The hyperfine ground state of a trapped electron with 68 nuclei

A spin 1/2, S₁, has H = Σ A S₁·I (model values, MHz) with 8 × ¹⁹F (I = 1/2, A = 50), 12 × ²³Na (I = 3/2, A = 20), 24 × ³⁹K (I = 3/2, A = 3) and 24 × ³⁹K (I = 3/2, A = 2). Bound the lowest energy E₀.

Bounds are rounded outwards (lower ones down, upper ones up), term by term in the sums for δ. Errors come from the printed bounds.

E₀ is at least the sum of the minima of H's parts, and for spins a ≤ b a dot product lies between −a(b+1) and ab. Nucleus by nucleus, E₀ ≥ −8×50×(1/2)×(1/2 + 1) − 12×20×(1/2)×(3/2 + 1) − 24×3×(1/2)×(3/2 + 1) − 24×2×(1/2)×(3/2 + 1) = −750.

Call the groups' total spins S₂ to S₅. A star of bonds has no sign problem, so by Perron–Frobenius the ground state has each at its largest size, K = 8×1/2 = 4 for S₂, 12×3/2 = 18 for S₃, 24×3/2 = 36 for S₄ and 24×3/2 = 36 for S₅. Lieb–Mattis gives its total spin, S = |4 + 18 + 36 + 36 − 1/2| = 187/2. The collinear state gives E₀ ≤ −(1/2)×(50×4 + 20×18 + 3×36 + 2×36) = −370, and group by group E₀ ≥ −50×(1/2)×(4 + 1) − 20×(1/2)×(18 + 1) − 3×(1/2)×(36 + 1) − 2×(1/2)×(36 + 1) = −407.5.

Slice the couplings into nested layers, each with one coupling to a sum of spins S(…):
  30 S₁·S₂ ≥ −30×(1/2)×(4 + 1) = −75
  17 S₁·S(2,3) ≥ −17×(1/2)×(22 + 1) = −195.5
  S₁·S(2,3,4) ≥ −1×(1/2)×(58 + 1) = −29.5
  2 S₁·S(2,3,4,5) ≥ −2×(1/2)×(94 + 1) = −95
So E₀ ≥ −395.

For spin 1/2 and A > 0 the ground state has every group up and the central spin down, mixed with single flip-flops. Its energy is −ΣAK/2 − δ, where the secular equation reads δ = Σ A²K/(2ΣAK + 2δ − A). Here 2ΣAK = 1480 and A²K = 50²×4 = 10000, 20²×18 = 7200, 3²×36 = 324, 2²×36 = 144. The right side falls with δ, so upper and lower bounds alternate, starting from half the largest A:
  δ ≤ 25 gives δ ≥ 10000/1480 + 7200/1510 + 324/1527 + 144/1528 ≥ 6.75 + 4.76 + 0.21 + 0.09 = 11.81
  δ ≥ 11.81 gives δ ≤ 10000/1453.62 + 7200/1483.62 + 324/1500.62 + 144/1501.62 ≤ 6.88 + 4.86 + 0.22 + 0.1 = 12.06
  δ ≤ 12.06 gives δ ≥ 10000/1454.12 + 7200/1484.12 + 324/1501.12 + 144/1502.12 ≥ 6.877 + 4.851 + 0.215 + 0.095 = 12.038
  δ ≥ 12.038 gives δ ≤ 10000/1454.076 + 7200/1484.076 + 324/1501.076 + 144/1502.076 ≤ 6.878 + 4.852 + 0.216 + 0.096 = 12.042
So E₀ ≥ −(1480/4 + 12.042) = −382.042, and E₀ ≤ −382.038.

From above, couple spins of sizes a and b to c (a ⊗ b → c), step by step. In a coupled state Sᵢ acts as gᵢS(X) (projection theorem), with g = 1 at first. Joining X to Y adds the energy G times the product S(X)·S(Y), where G = Σ A gᵢgⱼ over the bonds between them:
  Align S(2,3) to 22: g = 2/11 for spin 4 and 9/11 for spin 18.
  Align S(4,5) to 72: g = 1/2.
  S₁ with S(2,3), 1/2 ⊗ 22 → 43/2: product (483.75 − 0.75 − 506)/2 = −11.5, G = 50×(2/11) + 20×(9/11) = 280/11, energy −3220/11; g scales by (0.75 − 11.5)/483.75 = −1/45 and 46/45.
  S(1,2,3) with S(4,5), 43/2 ⊗ 72 → 187/2: product (8835.75 − 483.75 − 5256)/2 = 1548, G = 3×(−1/45)×(1/2) + 2×(−1/45)×(1/2) = −1/18, energy −86.
So E₀ ≤ −3220/11 − 86 = −4166/11, with S = 187/2.

Diagonalizing 5 states certifies −382.0404 ≤ E₀ ≤ −382.0403 MHz. Measured from the upper end, and relative to the 12.0403 that it gains below the collinear state, the errors are 3056% for nuclei, 211% for groups, 108% for layers, 0.014% for δ's lower bound on E₀ and 28% for the coupled state. At total Sᶻ = 187/2, ⟨Sᶻ⟩ ≈ −0.484 for S₁, 3.991 for S₂, 17.994 for S₃, 36.000 for S₄ and 36.000 for S₅, which add up to it apart from rounding.